Three charges, L = 1 with even parity, symmetric: a lower bound from the local energy, built term by term

Particles 1, 2 and 3 move with masses 1, 1 and 4 and charges −1, −1 and 4, and their centre of mass is at rest. The distances of 1 and 2 from 3 are a and b, and from each other u. Throughout, ∇² stands for Σ∇ᵢ²/mᵢ and ∇f·∇g for Σ∇ᵢf·∇ᵢg/mᵢ, summed over the moving particles. E is the lowest level with orbital angular momentum 1 and even parity whose spatial wave function is symmetric in 1 and 2. In units with ħ = 1, in which the Coulomb energy of unit charges at unit distance is 1,
  H = −∇²/2 + V, with V = −4/a − 4/b + 1/u.
A large variational calculation gives E ≈ −2.07003 (computed), and the continuum for this symmetry starts at −1.6 (the symmetry rules out s orbitals). The task is to prove a lower bound without a basis set.

Use Hylleraas's coordinates s = a + b, t = a − b and u. Let p = ab, and let c = (a² + b² − u²)/(2ab) be the cosine of the angle at 3. So V = 1/u − 4s/p, and the configurations are |t| ≤ u ≤ s. The Cartesian coordinates x₁, y₁, x₂, y₂ are measured from 3. The lowest state with angular momentum 0 about the z axis is unique and has no nodes beyond those that its symmetry forces, so it is χ times a function of s, t and u that is even in t, where χ = (x₁y₂ − y₁x₂)st. As ∇²χ = 0, ∇²(χf) = χΔf, where Δf = ∇²f + 2∇χ·∇f/χ. Then
  |∇s|² = 5/2 + c/2, |∇t|² = 5/2 − c/2, |∇u|² = 2, ∇s·∇t = 0, ∇s·∇u = s(1 − c)/u, ∇t·∇u = t(1 + c)/u, Δs = 5/s + 5s/p + c/s, Δt = 5/t − 5t/p − c/t, Δu = 12/u.

The local energy of φ = χ exp(−S) is
  W = Hφ/φ = V + ΔS/2 − |∇S|²/2.
For any state ψ of this form, integration by parts gives ⟨ψ|H − W|ψ⟩ = ∫|∇ψ − ψ∇φ/φ|²/2 ≥ 0, so E ≥ inf W (Barta's inequality). Here S must be finite inside the region. It may have cusps, but no kink across a surface, which would add a delta function to W. W is concave in the coefficients of S, so optimizing them is a convex problem with one constraint for each configuration, and only a few constraints are active. Adding a multiple of f to S changes W at the rate Δf/2 − ∇S·∇f. It can raise the best bound by at most its coefficient times the sum of these rates, weighted by the active constraints' Lagrange multipliers. Limits are for ε → 0⁺. Where W diverges, the constraint is that its leading coefficient is not negative, and the rates are those of that coefficient. The rates use the printed coefficients. Multipliers and optimized values are only computed. The multipliers add up to 1, apart from those where W diverges, and negligible ones are left out. “Proved” means that W ≥ the bound, with its denominators cleared, was verified rigorously for all configurations by Bernstein subdivision. Proved bounds are rounded down, and the gaps and their percentages come from the bounds and E as printed.

Start with S = αs + βu, for which
  W = 5α/(2s) + (6β + 1)/u − 5α²/4 − β² − αβs(1 − c)/u + (5α − 8)s/(2p) + αc/(2s) − α²c/4.
With β = 0 and α = 1.6, E ≥ −3.84 is proved, which leaves a gap of 1.8 to the computed E.
At the optimum, the active constraints are:
  (1) s = 2/ε, t = 1/ε, u = 1/ε (both far away, in line on the same side of 3): W → −3α²/2 − β², multiplier 1
  (2) s = 5 + ε, t = 5, u = 5 (particle 2 at 3, in line on the same side of 3): εW → 5α − 8, multiplier 0.96

Each new term comes from a scan of simple ones, with constants sized from the variational wave function. Every candidate in turn is added, with all the coefficients roughly optimized, and one is picked by how much of the gap it closes, with a penalty for a long Δf. The other candidates shown are sampled afterwards, favouring those that gain, but leaving out any that beat it or nearly tie. Pairs of the candidates shown are tried too, though some may be skipped. A pair is kept only if it looks clearly better than those tried that include the term picked and have no tiny coefficient. The search also tries dropping a term that it added earlier, or changing any constant in it. These tries are reported only when they are adopted.

Round 1. About 100 candidates are tried for a term γf, including these:
  f = t²u/s², Δf = 4t²(3 + 2c)/(s²u) + 3u(5 − c)/s² + t²u(5 + c)/s⁴ − 20t²u/(s²p).
  f = ln(10 + a) + ln(10 + b), Δf = 5/(a(10 + a)) + (5 + c)/(2s(10 + a)) + (5 − c)/(2t(10 + a)) − 5/(4(10 + a)²) + 5/(b(10 + b)) + (5 + c)/(2s(10 + b)) + (c − 5)/(2t(10 + b)) − 5/(4(10 + b)²).
  f = t²/u, Δf = −4t²(3 + c)/u³ + 3(5 − c)/u − 10t²/(up).
  f = t²/(5 + s), Δf = 3(5 − c)/(5 + s) − 10t²/(p(5 + s)) − t²(5 + c)/(s(5 + s)²) − 5st²/(p(5 + s)²) + t²(5 + c)/(5 + s)³.
  f = t²/(2 + s)², Δf = 3(5 − c)/(2 + s)² − 10t²/(p(2 + s)²) − 2t²(5 + c)/(s(2 + s)³) − 10st²/(p(2 + s)³) + 3t²(5 + c)/(2 + s)⁴.
  f = ln(200 + s² + t²), Δf = 2(7000 + 29s² + 29t² + 2u²)/(200 + s² + t²)².
With all the coefficients optimized again:
  f | rates at (1), (2) | weighted sum | best γ | bound
  t²u/s² | 1.2, −20 | −18 | −0.13 | −2.90
  ln(10 + a) + ln(10 + b) | 0, 0.5 | 0.48 | 22 | −2.21
  t²/u | 0, −10 | −9.6 | −0.15 | −2.61
  t²/(5 + s) | 1.2, −6.3 | −4.8 | no gain (meaning under about 1% of what is left to gain)
  t²/(2 + s)² | 0, −1.7 | −1.6 | no gain
  ln(200 + s² + t²) | 0, 0 | 0 | no gain
Keep ln(10 + a) + ln(10 + b), so that S = αs + βu + γ(ln(10 + a) + ln(10 + b)).
With γ = 22, β = 0.1 and α = −0.47, E ≥ −2.208 is proved, which leaves a gap of 0.14.
At the optimum, the active constraints are:
  (1) s = 6.12, t = 4.03, u = 4.96 (78° apart as seen from 3): multiplier 0.97
  (2) s = 1/ε + 1.6, t = 1/ε, u = 1/ε + 1.6 (particle 1 far away, in line on opposite sides of 3): W → −α² − 2αβ − 5αγ/54 − β² − 5βγ/54 − 125γ²/23328 + 25α/8 + 6625γ/23328 − 5, multiplier 0.03
Constraint (2) lies on s = 1/ε + ℓ, t = 1/ε, u = 1/ε + ℓ for some ℓ, where
  W → (5α − 8)/ℓ + 5γ/(ℓ(10 + 0.5ℓ)) − (3γ² + 5γ)/(8(10 + 0.5ℓ)²) − (α + β + 0.5γ/(10 + 0.5ℓ))².

Round 2. About 100 candidates are tried for a term δf, including these:
  f = ln(50 + s² + t²), Δf = 2(1750 + 29s² + 29t² + 2u²)/(50 + s² + t²)².
  f = ln(5 + a²) + ln(5 + b²), Δf = 25/(2(5 + a²)) + a(5 + c)/(s(5 + a²)) + a(5 − c)/(t(5 + a²)) − 5a²/(5 + a²)² + 25/(2(5 + b²)) + b(5 + c)/(s(5 + b²)) + b(c − 5)/(t(5 + b²)) − 5b²/(5 + b²)².
  f = t²/(10 + s + u), Δf = 3(5 − c)/(10 + s + u) − 10t²/(p(10 + s + u)) − t²(5 + c)/(s(10 + s + u)²) − 4t²(4 + c)/(u(10 + s + u)²) − 5st²/(p(10 + s + u)²) + 4st²(1 − c)/(u(10 + s + u)³) + t²(9 + c)/(10 + s + u)³.
  f = t²/u.
With all the coefficients optimized again:
  f | rates at (1), (2) | weighted sum | best δ | bound
  ln(50 + s² + t²) | −0.044, 0 | −0.043 | −1.6 | −2.163
  ln(5 + a²) + ln(5 + b²) | 0.090, 0.44 | 0.10 | 0.26 | −2.182
  t²/(10 + s + u) | −0.19, −0.20 | −0.19 | −0.22 | −2.178
  t²/u | −0.85, 1.2 | −0.79 | −0.10 | −2.147
Keep t²/u, so that S = αs + βu + γ(ln(10 + a) + ln(10 + b)) + δt²/u.
With δ = −0.1, γ = 9, β = 0.03 and α = 0.54, E ≥ −2.15 is proved, which leaves a gap of 0.080.
At the optimum, the active constraints are:
  (1) s = 6.62, t = 4.79, u = 5.81 (92° apart as seen from 3): multiplier 0.7
  (2) s = 4.9, t = 0, u = 2.6 (64° apart as seen from 3): multiplier 0.3

Round 3. About 100 candidates are tried for a term ηf, including these:
  f = t²/(2 + u)², Δf = 3(5 − c)/(2 + u)² − 10t²/(p(2 + u)²) − 8t²(4 + c)/(u(2 + u)³) + 12t²/(2 + u)⁴.
  f = u²/(20 + s)², Δf = 28/(20 + s)² + 8s(c − 1)/(20 + s)³ − 2u²(5 + c)/(s(20 + s)³) − 10su²/(p(20 + s)³) + 3u²(5 + c)/(20 + s)⁴.
  f = u²/(5 + s)², Δf = 28/(5 + s)² + 8s(c − 1)/(5 + s)³ − 2u²(5 + c)/(s(5 + s)³) − 10su²/(p(5 + s)³) + 3u²(5 + c)/(5 + s)⁴.
  f = ln(50 + s² + t²).
With all the coefficients optimized again:
  f | rates at (1), (2) | weighted sum | best η | bound
  t²/(2 + u)² | −0.091, 0.32 | 0.032 | 0.70 | −2.131
  u²/(20 + s)² | −0.0059, 0.011 | −0.00083 | −3.7 | −2.146
  u²/(5 + s)² | −0.038, 0.075 | −0.0041 | −0.52 | −2.147
  ln(50 + s² + t²) | −0.033, −0.0097 | −0.026 | −0.71 | −2.134
Keep t²/(2 + u)², so that S = αs + βu + γ(ln(10 + a) + ln(10 + b)) + δt²/u + ηt²/(2 + u)².
With η = 0.7, δ = −0.198, γ = 7, β = 0.032 and α = 0.685, E ≥ −2.132 is proved, which leaves a gap of 0.062.
At the optimum, the active constraints are:
  (1) s = 6.07, t = 3.61, u = 4.85 (83° apart as seen from 3): multiplier 0.85
  (2) s = 5.3, t = 0, u = 2.8 (64° apart as seen from 3): multiplier 0.11
  (3) s = 2.9, t = 2.4, u = 2.9 (in line on opposite sides of 3): multiplier 0.04
  (4) s = 5 + ε, t = 0, u = ε (particles 1 and 2 together): εW → 6β + 6δ + 1, multiplier 0.0026

Round 4. About 100 candidates are tried for a term ζf, including these:
  f = t⁴/(5 + s)⁴, Δf = 10t²(5 − c)/(5 + s)⁴ − 20t⁴/(p(5 + s)⁴) − 4t⁴(5 + c)/(s(5 + s)⁵) − 20st⁴/(p(5 + s)⁵) + 10t⁴(5 + c)/(5 + s)⁶.
  f = u²/s, Δf = 4(6 + c)/s − 5u²/(sp).
  f = ln(20 + s² + t²), Δf = 2(700 + 29s² + 29t² + 2u²)/(20 + s² + t²)².
  f = t²/(30 + t²), Δf = 3(5 − c)/(30 + t²) − 10t²/(p(30 + t²)) + 7t²(c − 5)/(30 + t²)² + 10t⁴/(p(30 + t²)²) + 4t⁴(5 − c)/(30 + t²)³.
With all the coefficients optimized again:
  f | rates at (1), (2), (3), (4) | weighted sum | best ζ | bound
  t⁴/(5 + s)⁴ | 0.013, 0, −0.11, 0 | 0.0067 | 0.49 | −2.129
  u²/s | 0.369, 1.40, −10.3, 0 | 0.056 | no gain
  ln(20 + s² + t²) | −0.056, −0.088, 0.60, 0 | −0.033 | −0.44 | −2.122
  t²/(30 + t²) | −0.040, 0.23, −0.77, 0 | −0.040 | −0.14 | −2.128
Keep ln(20 + s² + t²), so that S = αs + βu + γ(ln(10 + a) + ln(10 + b)) + δt²/u + ηt²/(2 + u)² + ζ ln(20 + s² + t²).
With ζ = −0.4, η = 0.7, δ = −0.176, γ = 6, β = 0.028 and α = 0.835, E ≥ −2.124 is proved, which leaves a gap of 0.054.
At the optimum, the active constraints are:
  (1) s = 6.69, t = 4.11, u = 5.22 (75° apart as seen from 3): multiplier 0.778
  (2) s = 4.5, t = 2.2, u = 3.6 (93° apart as seen from 3): multiplier 0.11
  (3) s = 2.97, t = 1.85, u = 2.97 (in line on opposite sides of 3): multiplier 0.11
  (4) s = 1/ε + 4, t = 1/ε, u = 1/ε + 4 (particle 1 far away, in line on opposite sides of 3): multiplier 0.002

Round 5. About 90 candidates are tried for a term κf, including these:
  f = u²/(100 + s²), Δf = 28/(100 + s²) + 8s²(c − 1)/(100 + s²)² − 3u²(5 + c)/(100 + s²)² − 10s²u²/(p(100 + s²)²) + 4s²u²(5 + c)/(100 + s²)³.
  f = u²/(20 + s)².
  f = t²/(2 + u), Δf = 3(5 − c)/(2 + u) − 10t²/(p(2 + u)) − 4t²(4 + c)/(u(2 + u)²) + 4t²/(2 + u)³.
  f = su²/(20 + s² + t²).
  f = st²/(s² + t²), Δf = 2(2s⁶ − 13s⁴t² + s⁴u² − 13s²t⁴ + 2t⁶ + t⁴u²)(3s² − t²)/(s(s² + t²)³(s² − t²)).
With all the coefficients optimized again:
  f | rates at (1), (2), (3), (4) | weighted sum | best κ | bound
  u²/(100 + s²) | 0.025, 0.0091, −0.041, 0 | 0.016 | 1.1 | −2.112
  u²/(20 + s)² | 0.0052, 0.0021, −0.011, 0 | 0.0031 | 4.3 | −2.112
  t²/(2 + u) | −0.13, 0.57, −0.14, 3.7 | −0.046 | −0.050 | −2.120
  su²/(20 + s² + t²) | 0.17, 0.057, 0.39, −2.9 | 0.18 | 0.15 | −2.108
  st²/(s² + t²) | −0.16, 0.19, −1.3, 0.28 | −0.25 | −0.017 | −2.120
Some of their pairs, including the one that looked best, as κf + νg:
  f | g | best κ, ν | bound
  su²/(20 + s² + t²) | st²/(s² + t²) | 0.13, −0.0059 | −2.107
  u²/(100 + s²) | t²/(2 + u) | 1.3, −0.063 | −2.102
  u²/(20 + s)² | su²/(20 + s² + t²) | 1.1, 0.14 | −2.108
  t²/(2 + u) | su²/(20 + s² + t²) | −0.017, 0.15 | −2.107
Keep u²/(100 + s²) and t²/(2 + u), so that S = αs + βu + γ(ln(10 + a) + ln(10 + b)) + δt²/u + ηt²/(2 + u)² + ζ ln(20 + s² + t²) + κu²/(100 + s²) + νt²/(2 + u).
With ν = −0.06, κ = 1.3, ζ = −0.7, η = 0.7, δ = −0.116, γ = 5.5, β = −0.044 and α = 0.94, E ≥ −2.104 is proved, which leaves a gap of 0.034.

In all, S = 0.94s − 0.044u + 5.5(ln(10 + a) + ln(10 + b)) − 0.116t²/u + 0.7t²/(2 + u)² − 0.7 ln(20 + s² + t²) + 1.3u²/(100 + s²) − 0.06t²/(2 + u)
gives E ≥ −2.104. The gap is 1.9% of the first one, and 7.2% of the binding energy. Optimized, all the terms give −2.102, and leaving out one that was added earlier would give:
  without ln(10 + a) + ln(10 + b): −2.61
  without t²/u: −2.116
  without t²/(2 + u)²: −2.119
  without ln(20 + s² + t²): −2.127
  without u²/(100 + s²): −2.120